A particle in a polyiamond of 22 triangles

·· ·· ▲A ·· ·· ·· ·· ·· ··
▼B ▲C ▼D ▲E ▼F ▲G ▼H ▲I ··
▲J ▼K ▲L ▼M ▲N ▼O ▲P ▼Q ▲R
·· ·· ▼S ▲T ▼U ·· ▼V ·· ··

These equilateral triangles of side 1 are joined along their common edges. Bound the lowest eigenvalue λ₁ of the continuum −∇² with hard walls. Where is the particle?

Bounds are rounded outwards (lower ones down, upper ones up), and the tabulated levels μ are rounded down. Gaps come from the printed bounds.

The area is 11√3/2, so Faber–Krahn gives λ₁ ≥ 1.907. Along the three lattice directions, chord lengths ℓ are at most (5, 3, 3) in K, L, M, N and O; (4, 3, 3) in C, D, E, F and G; (5, 3, 2) in P. Each chord costs at least π²/ℓ², |∇ψ|² is 2/3 of the three squared derivatives' sum, and no triangle, listed or not, has a smaller Σ1/ℓ² than the first, so λ₁ ≥ (2π²/3)(1/25 + 1/9 + 1/9) ≥ 1.725.

Crouzeix–Raviart functions are linear on each triangle and match only at edge midpoints. Their lowest level μ obeys μu = 16u − 4s, where s sums u over the other edges of an edge's two triangles. By Collatz–Wielandt, the largest s/u for any positive u on the 25 inner edges bounds μ from below:

edge | u | s | s/u ≤
AD | 35 | 54 + 66 = 120 | 3.429
BC | 31 | 54 + 53 = 107 | 3.452
CD | 54 | 35 + 31 + 53 + 66 = 185 | 3.426
CK | 53 | 31 + 54 + 34 + 62 = 181 | 3.416
DE | 66 | 35 + 54 + 56 + 83 = 228 | 3.455
EF | 56 | 66 + 83 + 44 = 193 | 3.447
EM | 83 | 66 + 56 + 80 + 84 = 286 | 3.446
FG | 44 | 56 + 35 + 61 = 152 | 3.455
GH | 35 | 44 + 61 + 16 = 121 | 3.458
GO | 61 | 44 + 35 + 74 + 57 = 210 | 3.443
HI | 16 | 35 + 20 = 55 | 3.438
IQ | 20 | 16 + 35 + 16 = 67 | 3.350
JK | 34 | 53 + 62 = 115 | 3.383
KL | 62 | 53 + 34 + 80 + 47 = 214 | 3.452
LM | 80 | 83 + 62 + 47 + 84 = 276 | 3.450
LS | 47 | 62 + 80 + 20 = 162 | 3.447
MN | 84 | 83 + 80 + 74 + 52 = 289 | 3.441
NO | 74 | 61 + 84 + 52 + 57 = 254 | 3.433
NU | 52 | 84 + 74 + 21 = 179 | 3.443
OP | 57 | 61 + 74 + 35 + 27 = 197 | 3.457
PQ | 35 | 20 + 57 + 27 + 16 = 120 | 3.429
PV | 27 | 57 + 35 = 92 | 3.408
QR | 16 | 20 + 35 = 55 | 3.438
ST | 20 | 47 + 21 = 68 | 3.400
TU | 21 | 52 + 20 = 72 | 3.429

So μ ≥ 16 − 4×121/35 = 76/35, from GH. Liu's bound 1/λ₁ ≤ 1/μ + (0.1893h)² allows for what such functions miss on triangles of side h. With h = 1 it gives λ₁ ≥ 2.014. From above, take a continuous piecewise linear ψ with these values on the lattice with h = 1/2, where dots lie on the wall:

             ·
           ·   ·
 ·   ·   ·   4   ·   ·   ·   ·   ·
   ·   4   9  12  12  10   7   4   ·
     ·   9  16  19  18  13   9   4   ·
   ·   4  11  18  19  14   9   5   2   ·
 ·   ·   ·  10  14  11   ·   3   ·   ·   ·
           ·   6   6   ·   ·   ·
             ·   ·   ·       ·

With Σψ² = 3480 and Σψψ′ = 8625 over neighbouring pairs, λ₁ ≤ 32(10440 − 8625)/(10440 + 8625) ≤ 3.047. On finer meshes, the same two methods give:

h | edges | μ | lower | upper | gap/upper | time
1/2 | 116 | 2.565 | 2.507 | 3.040 | 18% | 10 ms
1/4 | 496 | 2.68305 | 2.667 | 2.846 | 6.3% | 20 ms
1/8 | 2048 | 2.7265 | 2.722 | 2.786 | 2.3% | 50 ms
1/16 | 8320 | 2.7428 | 2.741 | 2.765 | 0.87% | 0.5 s (also bounding λ₂ to λ₅)

Given λ₂ ≥ 4.85 from the last mesh, Lehmann–Goerisch with 2313 quartic functions narrows this to 2.75319 ≤ λ₁ ≤ 2.75331.

From the largest down, the probabilities in the best trial state, and in brackets those of the Crouzeix–Raviart eigenvector at h = 1 (both uncertified), are M 19.2% (15.8%), N 12.5% (11.8%), E 12.2% (11.2%), L 10.1% (9.6%), O 9.4% (9.6%), G 6.7% (5.4%), D 4.8% (6.5%), K 4.5% (5.8%), F 4.2% (4.0%), C 3.7% (5.0%), U 2.6% (2.4%), P 2.5% (4.0%) and the other ten together 7.6% (8.9%).